A bound from hypervirial identities for a sextic potential in three dimensions

A particle in three dimensions has H = −∇² + V with V = 4r⁶ + r⁴ + r² (ħ²/2m = 1). E₀ is its lowest energy with angular momentum ℓ = 3. Bound E₀ from below using only the relations between the moments of an eigenstate.

Bounds are rounded outwards (lower ones down, upper ones up). Gaps and percentages come from the rounded numbers as printed.

Writing ψ = r³Yf(r), with Y a spherical harmonic, makes f a radial function in 9 dimensions, with ∇²f = f″ + 8f′/r and weight r⁸.

In an eigenstate the commutator of H with rⁿ⁺¹ d/dr averages to zero. Eliminating f′² by the equation of motion leaves E⟨rⁿ⟩ = ⟨rⁿV + rⁿ⁺¹V′/(2n + 2)⟩ − (n(n − 7)(n + 7)/(4(n + 1)))⟨rⁿ⁻²⟩. A combination of these reads E⟨w⟩ = ⟨wU⟩, and if its weight w(r) is positive then E ≥ inf U.

Here
  n = 2: E⟨r²⟩ = ⟨8r⁸ + 5r⁶/3 + 4r⁴/3 + 15/2⟩
The weight w = r² gives wU = 8r⁸ + 5r⁶/3 + 4r⁴/3 + 15/2, and
  r²(U − 221/16) = 8r⁸ + 5r⁶/3 + 4r⁴/3 − 221r²/16 + 15/2 = (r² − 3/4)²(8r⁴ + 11r² + 40/3) + 8r⁶/3 ≥ 0
so E₀ ≥ 221/16 > 13.81.

Upper bound. The mean energy of any trial state is at least E₀. The state f = e^(−ar²/2) has ⟨rⁿ⁺²⟩/⟨rⁿ⟩ = (n + 9)/(2a), and kinetic energy 9a/2. So ⟨H⟩ = 9a/2 + 1287/(2a³) + 99/(4a²) + 9/(2a), which has a minimum near a = 4.74, and a = 5 gives E₀ ≤ 45/2 + 1287/250 + 99/100 + 9/10 = 14769/500 < 29.54.

A more flexible state does better. Take f = (1 + 4r²)φ with φ = e^(−3r²), so that f′/φ = 2r − 24r³. Averaging over the normalized φ², ⟨rⁿ⁺²⟩/⟨rⁿ⟩ = (n + 9)/12, so ⟨r²⟩ = 3/4, ⟨r⁴⟩ = 11/16, ⟨r⁶⟩ = 143/192, ⟨r⁸⟩ = 715/768 and ⟨r¹⁰⟩ = 12155/9216. Then
  norm = ⟨16r⁴ + 8r² + 1⟩ = 11 + 6 + 1 = 18
  kinetic = ⟨576r⁶ − 96r⁴ + 4r²⟩ = 429 − 66 + 3 = 366
  potential = ⟨64r¹⁰ + 48r⁸ + 28r⁶ + 9r⁴ + r²⟩ = 12155/144 + 715/16 + 1001/48 + 99/16 + 3/4 = 1412/9
and E₀ ≤ (366 + 1412/9)/18 = 2353/81 < 29.05.

So 13.81 ≤ E₀ ≤ 29.05, a gap of 53% of the height above the bottom of the well. Numerically (uncertified) E₀ ≈ 28.921. On the same scale the lower bound misses it by 52%, and the upper bounds 29.54 and 29.05 by 2.1% and 0.45%.